Bounds from closed walks for the Hubbard model on the two-leg ladder with flux π at n = 1

Spin-½ electrons move on an infinite one-dimensional lattice with sites A and B in each cell. Each cell's bonds, with the far end's cell offset in brackets, are of two types:
  α: A–A(1), with t = 1; B–B(1), with t = −1
  β (rungs): A–B, with t = 2
Each site has three bonds.

  H = −Σ_bonds t T_ij + Σ_sites U d_i,

with T_ij = Σ_σ (c†_iσ c_jσ + h.c.), n_i = n_i↑ + n_i↓ and d_i = n_i↑ n_i↓. Here U = 2. There is n = 1 electron per site, and e is the ground-state energy per site. What do closed walks prove about e and ⟨d⟩?

Bounds are rounded outwards (lower ones down, upper ones up), and quadrature weights so that they add up to 1. Gaps come from the printed bounds, as does the percentage after “at least”, which is rounded down.

The Langer–Mattis bound. The lattice is bipartite, so averaging over particle–hole conjugation makes every ⟨n_iσ⟩ = ½. Then b_iσ = (2n_i,−σ − 1)c_iσ has {b, b†} = 1 and ⟨{c, b†}⟩ = 0, so c and b obey Pauli's principle as two orbitals would. Since d = (c†b + b†c)/4 + n_σ/2, H is quadratic in them apart from U/4 per site, and a level ε of the hopping matrix gives the block [[ε, 0.25], [0.25, 0]] for each spin. Filling the negative levels gives
  e ≥ 0.5 − avg √(ε² + 0.25),
where avg is the mean over that matrix's spectrum. The Fermi sea in a staggered magnetic field ±Δ has ⟨d_i⟩ = ¼ − m_i², m_i being its staggered shift of ⟨n_i↑⟩. With |U|m² ≥ 2Δm − Δ²/|U|,
  e ≤ 0.5 + Δ²/2 − avg √(ε² + Δ²).

At wave number k the levels solve ε² − 6 − 2 cos 2k = 0. Let w count the walks of j steps to each site, weighted by the product of their t. Then Σw², averaged over the start, is M_2j = avg ε^2j.
  From A (and likewise B), by j:
    1: 2 on B; 1 on A(−1), A(1). Σw² = 6.
    2: 6 on A; 1 on A(−2), A(2). Σw² = 38.
    3: 12 on B; 7 on A(−1), A(1); 2 on B(−2), B(2); 1 on A(−3), A(3). Σw² = 252.
    4: 38 on A; 12 on A(−2), A(2); 1 on A(−4), A(4). Σw² = 1734.
    5: 76 on B; 50 on A(−1), A(1); 24 on B(−2), B(2); 13 on A(−3), A(3); 2 on B(−4), B(4); 1 on A(−5), A(5). Σw² = 12276.
    6: 252 on A; 111 on A(−2), A(2); 18 on A(−4), A(4); 1 on A(−6), A(6). Σw² = 88796.
So M_2 = 6, M_4 = 38, M_6 = 252, M_8 = 1734, M_10 = 12276 and M_12 = 88796.

In x = ε², the square root has negative even derivatives and positive odd ones. So Gauss's quadrature overestimates its mean, and Radau's, with an extra node at x = 0, underestimates it.
  One Gauss node, at M_2: e ≥ 0.5 − √(6 + 0.25) ≥ −2.0000.
  One Radau node, at M_4/M_2 = 19/3 with weight M_2²/M_4 = 18/19, and Δ = 0.08: 0.5 + 0.0032 − (1/19) × 0.08 − (18/19)√(19/3 + 0.0064) gives e ≤ −1.8863.
More nodes are zeros of the orthogonal polynomials P_(j+1) = εP_j − a_j P_(j−1), with a_j = 6, 1/3, 17/3, 3/17, 99/17, 17/99. Each sum is of weight × square root, and its bound is certified from unrounded values.
  Gauss, to M_6: x² − 12x + 34 = 0 at 4.58579 and 7.41421; 0.50000 × 2.19904 + 0.50000 × 2.76843 ≈ 2.48374, so e ≥ −1.9838.
  Radau, to M_8, Δ = 0.01: 17x² − 207x + 597 = 0 at 4.692183 and 7.484288; 0.001675 × 0.010000 + 0.527112 × 2.166168 + 0.471213 × 2.735761 ≈ 2.430956, so e ≤ −1.9309.
  Gauss, to M_10: x³ − 18x² + 105x − 198 = 0 at 4.26795, 6.00000 and 7.73205; 0.33334 × 2.12555 + 0.33333 × 2.50000 + 0.33333 × 2.82525 ≈ 2.48360, so e ≥ −1.9836.
  Radau, to M_12, Δ = 0.01: 99x³ − 1799x² + 10602x − 20199 = 0 at 4.30438, 6.11199 and 7.75534; 0.00005 × 0.01000 + 0.35175 × 2.07472 + 0.32925 × 2.47226 + 0.31895 × 2.78486 ≈ 2.43201, so e ≤ −1.9319.
Walks of 16, 24 or 32 steps give −1.9836 ≤ e ≤ −1.9319, in <0.1 s. By Radau's rule the lower formula is at most −1.9835.

Anderson's bound instead spreads one cell of H − μN over equivalent terms of an operator h on the sites A0 B0 A1 B1 A2 B2, numbered from 1, and takes its lowest level over all particle numbers. Symmetries may change signs of c, so within a type a hopping on a bond of opposite t counts with a minus sign. Sites are named by position, so B1 is site B of cell 1. The best weights, at μ = 1, round to
  h = −(T_13 + T_35)/2 + (T_24 + T_46)/2 − 0.001(T_12 + T_56)/2 − 1.999 T_34 + 0.008(d_1 + d_5)/2 + 0.008(d_2 + d_6)/2 + 1.992 d_3 + 1.992 d_4 − 0.004(n_1 + n_5)/2 − 0.004(n_2 + n_6)/2 − 0.996 n_3 − 0.996 n_4.
With 0, 1, 2, … electrons the lowest levels are about 0.00, −3.15, −5.54, −5.76, −5.981, −5.983, −5.984, −5.983, −5.981, −5.76, −5.54, −3.15, 0.00. The proved minimum gives e ≥ [−5.9839 + 1 × 2]/2 ≥ −1.9920.
Below, U varies, and the best bounds' gap is relative to |upper bound|.
U | Langer–Mattis | cluster | upper bound | gap
0.5 | −2.3103 | −2.3272 | −2.3068 | 0.15%
1 | −2.1951 | −2.2102 | −2.1819 | 0.60%
2 | −1.9836 | −1.9920 | −1.9319 | 2.7%
4 | −1.6320 | −1.6149 | −1.4320 | 13%
8 | −1.1543 | −1.0774 | −0.7460 | 44%
The cluster is better at U = 4 and 8. At large U the two formulas tend to −12/|U| and −6/|U|.

At U = 2, a matrix-product state of bond dimension 100 improves the upper bound to −1.9715, so at least 76% of the gap between the two 32-step bounds lies on the upper side. Thus −1.9836 ≤ e ≤ −1.9715. The lower bound comes from walks of 32 steps, by a separate certificate that is not shown. Since e is concave in U with slope ⟨d⟩, the chord to U = 4 gives ⟨d⟩ ≥ (−1.6149 + 1.9715)/2 ≥ 0.178, and that to U = 1 gives ⟨d⟩ ≤ (−1.9715 + 2.1951)/1 ≤ 0.224. Uncertified, the lower formula's slope is 0.199, and the best trial state has 0.210.